A donor at the edge of a square quantum well

An electron between hard walls at z = 0 and 0.75 has H = ½p² − 1/r, with r measured from z = 0 on the axis, in effective atomic units. In the continuum, enclose E, the lowest level with L_z = −1, measured from (8/9)π².

Bounds are rounded outwards (lower ones down, upper ones up), with the costs Δ rounded down, and θ and the lowest K up. Percentages come from the printed bounds, and the one after “at most” is rounded up.

With ρ the distance in the plane, 1/r ≤ 1/ρ gives the two-dimensional level n = 3/2, E ≥ −2/9.

Subband n is sin(nπz/0.75). The next six subbands, 2, 3, 4, 5, 6 and 7, cost 3, 8, 15, 24, 35 and 48 times (8/9)π² more than the lowest, or at least Δ = 26.3, 70.1, 131, 210, 307 and 421. Hydrogen's level n = 2 gives ⟨1/r⟩ ≤ √(2⟨K⟩)/2 for the whole kinetic energy K. The ratio of that bound to K's excess over the threshold falls as K grows. So in the higher subbands it is greatest at their lowest K, about 35.1, where it's √70.2/52.6 ≤ θ = 0.16. So 0.84Δ is left after the attraction. Let V(ρ) be the elements of 1/r from the lowest subband, with V₁ the diagonal one. Keeping that subband alone, the planar well of depth V₁ bounds E from above. Completing a square with each higher subband's remaining cost gives the deeper well W = V₁ + ΣV²/(0.84Δ), which bounds it from below. The table shows three of the V. Its W sums five, unrounded, and charges the rest of the variance to the sixth Δ.
ρ | 1/ρ | V₁ | V to 2 | V to 3 | V to 4 | variance of 1/r | W | 0.96/ρ + 0.012
0.03 | 33.3 | 3.20 | 1.5 | 0.80 | 0.58 | 3.6 | 3.31 | 32.0
0.06 | 16.7 | 3.10 | 1.3 | 0.65 | 0.42 | 2.5 | 3.19 | 16.0
0.1 | 10.0 | 2.93 | 1.1 | 0.46 | 0.27 | 1.6 | 3.00 | 9.61
0.2 | 5.00 | 2.51 | 0.71 | 0.18 | 0.078 | 0.54 | 2.53 | 4.81
0.4 | 2.50 | 1.84 | 0.29 | 0.014 | 0.011 | 0.084 | 1.84 | 2.41
0.7 | 1.43 | 1.25 | 0.095 | −0.0080 | 0.0039 | 0.0091 | 1.25 | 1.38
1 | 1.00 | 0.932 | 0.040 | −0.0055 | 0.0021 | 0.0016 | 0.932 | 0.972
2 | 0.500 | 0.490 | 0.0059 | −0.0011 | 4.2e-4 | 3.7e-5 | 0.490 | 0.492
4 | 0.250 | 0.249 | 7.8e-4 | −1.6e-4 | 6.0e-5 | 6.4e-7 | 0.249 | 0.252
8 | 0.125 | 0.125 | 9.9e-5 | −2.1e-5 | 7.8e-6 | 1.0e-8 | 0.125 | 0.132
The last column is proved to exceed W, so E ≥ −0.012 − 0.96²/(2·1.5²) ≥ −0.217. The mean squared separation along z is 0.5625·(1/3 − 0.5/π²) ≈ 0.159, so far out V₁ ≈ 1/ρ − 0.0795/ρ³.

Fine staircases put V₁'s level between −0.2068572 and −0.2068018, so E ≤ −0.2068018. All the V² add up to the variance of 1/r in the lowest subband, so W's sum can stop after a few terms, with the remainder charged to the next Δ:
terms | next Δ | lower | gap/binding | seconds
0 | 26.3 | −0.2068879 | 0.042% | 0.7
1 | 70.1 | −0.2068873 | 0.041% | 0.7
2 | 131 | −0.2068873 | 0.041% | 0.7
3 | 210 | −0.2068873 | 0.041% | 0.8
5 | 421 | −0.2068873 | 0.041% | 0.8
So one subband misses at most 0.042% of the binding energy, which is taken at the upper bound. The staircases' own error is 65% of the last gap.

The one-subband state has ⟨ρ⟩ ≈ 3.23 and ⟨V₁⟩ ≈ 0.392, and ⟨V²⟩/Δ is 6.3e-4/26.3 ≈ 2.4e-5 for 2, 1.5e-5/70.1 ≈ 2.1e-7 for 3, 3.7e-6/131 ≈ 2.8e-8 for 4, 6.7e-7/210 ≈ 3.2e-9 for 5 and 2.6e-7/307 ≈ 8.5e-10 for 6 (uncertified).

Scaling the whole geometry, with each E measured from its own subband:
width | θ | lower | upper | gap/binding
0.225 | 0.048 | −0.2200316 | −0.2199678 | 0.029%
0.45 | 0.096 | −0.2150830 | −0.2150169 | 0.031%
0.6 | 0.13 | −0.2111012 | −0.2110284 | 0.034%
0.75 | 0.16 | −0.2068873 | −0.2068018 | 0.041%
0.9 | 0.2 | −0.202598 | −0.202491 | 0.053%